Choosing moments to bound the energy of a seven-site cluster with 10 bonds in the Hubbard model

The seven sites have one orbital each, and the 10 bonds are 1–2–3–4–5, 6–7, 1–6, 1–7, 2–5, 3–6 and 3–7. The Hamiltonian is H = −t Σ hᵢⱼ + U Σ nᵢ↑nᵢ↓, where hᵢⱼ = Σσ (c†ᵢσ cⱼσ + h.c.) hops along a bond. Here t = −1 and U = 2, so energies are in units of |t|.

E₀ is the lowest energy of this finite lattice model with six electrons. Which of 10 families of constraints raise a lower bound on it most cheaply?

Bounds are rounded outwards (lower ones down, upper ones up), and in the table of candidates, shares between 1.5% and 2% are rounded down. Unless stated otherwise, gaps and percentages come from the printed numbers.

The one-electron levels are −2.548, −1 (twice), −0.374, 0.495, 1.401 and 3.027, so six free electrons close a shell below a gap of 0.626, at a total of −9.10. With the interaction, the best determinant found, with Sᶻ = 1, gives E₀ ≤ −6.30943, and a Lanczos vector of spin 0 over 1225 determinants gives E₀ ≤ −6.67217. Their difference, 0.36274, serves as the correlation energy.

A ground state makes the matrix ⟨A†B⟩ positive semidefinite for A, B in any list of operators, and has ⟨A†(Σnᵢ − 6)⟩ = 0, so the least ⟨H⟩ under these conditions is a lower bound. The first list has 1, cᵢσ, nᵢ, nᵢ↑nᵢ↓, cᵢ↑cᵢ↓, the spins Sᵢ and their adjoints. Averaging over spin rotations and the symmetry (6↔7) leaves 123 unknown moments, and the bound is −8.78399. No state has the optimal moments found. They make site 1 empty, single and double with probabilities p₀ = 0.000, p₁ = 1.000 and p₂ = 0.000, for which Cauchy–Schwarz limits √(⟨h₁₂⟩² + ⟨h₁₆⟩² + ⟨h₁₇⟩²) to √(8p₁)(√p₀ + √p₂) = 0.00, yet they have √(1.063² + 0.819² + 0.819²) = 1.57.

At site 1 the equations of motion are
  [c₁↑, H] = c₂↑ + c₆↑ + c₇↑ + 2n₁↓c₁↑,
  [n₁↓c₁↑, H] = 2n₁↓c₁↑ + (n₁↓c₂↑ − S⁻₁c₂↓ + c†₂↓c₁↑c₁↓) + (n₁↓c₆↑ − S⁻₁c₆↓ + c†₆↓c₁↑c₁↓) + (n₁↓c₇↑ − S⁻₁c₇↓ + c†₇↓c₁↑c₁↓).
They suggest some of these 10 candidates, each taken together with adjoints, spin-rotated images and i ↔ j:
- Hubbard operators: nᵢ↓cᵢ↑ on the 7 sites
- bond hops: c†ᵢσ cⱼσ′ on the 10 bonds
- spin-dressed electrons: Sᶻᵢcⱼ↑ + S⁻ᵢcⱼ↓ on the 10 bonds
- pair-dressed holes: c†ⱼ↓cᵢ↑cᵢ↓ on the 10 bonds
- spin-3/2 operators: S⁺ᵢcⱼ↓ on the 10 bonds
- spin-dressed Hubbard operators: Sᶻᵢ(nⱼ↓ − ½)cⱼ↑ + S⁻ᵢ(nⱼ↑ − ½)cⱼ↓ on the 10 bonds
- distant spin dressings: Sᶻᵢcₖ↑ + S⁻ᵢcₖ↓ on the 8 pairs i, k two bonds apart
- distant pairs: cᵢσ cₖσ′ on the 8 pairs i, k two bonds apart
- two-site density matrices: ρ ⪰ 0 on the 10 bonds
- three-site density matrices: ρ ⪰ 0 on the 16 connected triples

Each round tries every candidate left. The table gives the share of the remaining gap that it closes, and in brackets the moments that it adds. Of those that close at least 2% and a third of the round's largest share, the best per added moment is kept. A row ends when its family is kept. We stop after six rounds. Figures for sets whose bounds aren't printed use unrounded values.

candidate | round 1 | round 2 | round 3 | round 4 | round 5 | round 6
Hubbard operators | 64% (47)
bond hops | 46% (207) | 13% (192) | 3% (154) | 1% (122) | 4% (122) | 3% (74)
spin-dressed electrons | 0% (188) | 63% (224)
pair-dressed holes | 27% (168) | 7% (218) | 12% (329) | 12% (397) | 8% (537) | 19% (385)
spin-3/2 operators | 0% (162) | 0% (146) | 1% (48) | 0.3% (18) | 0.5% (18) | 0.3% (18)
spin-dressed Hubbard operators | 0% (228) | 11% (224) | 19% (300) | 20% (432)
distant spin dressings | 0% (134) | 24% (156) | 34% (260)
distant pairs | 1.8% (74) | 0% (62) | 1% (62) | 0% (54) | 0% (54) | 0% (44)
two-site density matrices | 25% (23) | 18% (0) | 3% (0) | 0.5% (0) | 4% (0) | 0% (0)
three-site density matrices | 54% (805) | 47% (764) | 22% (636) | 14% (596) | 23% (468)

round | added | moments | largest block | seconds for the kept set | E₀ ≥ | gap/correlation energy
1 | Hubbard operators | 170 | 12 | 0.06 | −7.42890 | 209%
2 | spin-dressed electrons | 394 | 27 | 0.1 | −6.94931 | 76%
3 | distant spin dressings | 654 | 39 | 0.4 | −6.85526 | 50%
4 | spin-dressed Hubbard operators | 1086 | 54 | 1.1 | −6.81790 | 40%
5 | three-site density matrices | 1554 | 54 | 3.9 | −6.78501 | 31%
6 | pair-dressed holes | 1939 | 69 | 5.5 | −6.76306 | 25%

The spin-dressed electrons work together with the Hubbard operators: they raise the bound by under 0.001 in round 1, but by 0.47959 in round 2. Once the spin-dressed electrons are in, the gain from three-site density matrices falls from 0.353 to 0.061. Leaving one family out of the final set multiplies its gap by 4.0 (Hubbard operators), 2.6 (spin-dressed electrons), 1.66 (distant spin dressings), 1.25 (spin-dressed Hubbard operators), 1.48 (three-site density matrices) and 1.24 (pair-dressed holes).

Here are some uncertified moments of the optima found, beside the symmetry-averaged trial state's. Spin correlations are left out where the energy needn't fix them yet.

moment | round 1 | round 2 | round 6 | trial state
⟨n₁⟩ | 0.862 | 0.885 | 0.868 | 0.841
⟨n₂⟩ | 0.729 | 0.711 | 0.695 | 0.578
⟨n₃⟩ | 0.812 | 0.774 | 0.744 | 0.594
⟨n₄⟩ | 0.821 | 0.858 | 0.846 | 0.822
⟨n₅⟩ | 0.836 | 0.861 | 0.846 | 0.803
⟨n₁↑n₁↓⟩ | 0.080 | 0.107 | 0.116 | 0.118
⟨n₂↑n₂↓⟩ | 0.047 | 0.065 | 0.075 | 0.056
⟨n₃↑n₃↓⟩ | 0.058 | 0.078 | 0.089 | 0.058
⟨n₄↑n₄↓⟩ | 0.062 | 0.092 | 0.098 | 0.096
⟨n₅↑n₅↓⟩ | 0.055 | 0.087 | 0.091 | 0.082
⟨h₁₂⟩ | −0.999 | −0.982 | −0.994 | −0.941
⟨h₁₆⟩ | −0.748 | −0.758 | −0.745 | −0.745
⟨h₂₃⟩ | −0.651 | −0.774 | −0.776 | −1.109
⟨h₂₅⟩ | −0.900 | −0.809 | −0.800 | −0.492
⟨h₃₄⟩ | −0.930 | −0.882 | −0.868 | −0.635
⟨S₁·S₂⟩ | – | −0.145 | −0.129 | −0.104
⟨S₁·S₆⟩ | – | −0.113 | −0.084 | −0.063
⟨S₂·S₃⟩ | – | −0.064 | −0.069 | −0.147
⟨S₂·S₅⟩ | – | −0.088 | −0.086 | −0.016

The mean occupations per one-electron orbital, each rounded on its own, are:

level | round 1 | round 2 | round 6 | trial state
−2.548 | 1.973 | 1.964 | 1.960 | 1.953
−1.000 | 1.558 | 1.600 | 1.632 | 1.907
−0.374 | 0.802 | 0.678 | 0.641 | 0.093
0.495 | 0.092 | 0.093 | 0.068 | 0.057
1.401 | 0.014 | 0.045 | 0.046 | 0.059
3.027 | 0.002 | 0.020 | 0.021 | 0.026

With the multipliers checked in interval arithmetic, the families kept give −6.76306 ≤ E₀ ≤ −6.67217. For other values of U, here is the bracket with the first list and Hubbard operators, and the share of it that one more family closes.

U | −8 | −2 | 1 | 4 | 8 | 16
E₀ ≤ | −26.775 | −12.426 | −7.769 | −5.411 | −4.255 | −3.566
E₀ ≥ | −27.645 | −12.792 | −8.010 | −6.719 | −5.998 | −5.428
bond hops | 2% | 13% | 32% | 7% | 5% | 4%
spin-dressed electrons | 19% | 37% | 80% | 58% | 58% | 62%
pair-dressed holes | 22% | 19% | 23% | 3% | 2% | 1%
spin-3/2 operators | 0% | 0% | 0% | 0% | 0% | 0%
spin-dressed Hubbard operators | 14% | 12% | 21% | 13% | 21% | 35%
distant spin dressings | 6% | 22% | 42% | 25% | 29% | 27%
distant pairs | 0% | 0% | 0% | 0% | 0% | 0%
two-site density matrices | 18% | 10% | 20% | 22% | 31% | 51%
three-site density matrices | 42% | 34% | 56% | 46% | 54% | 67%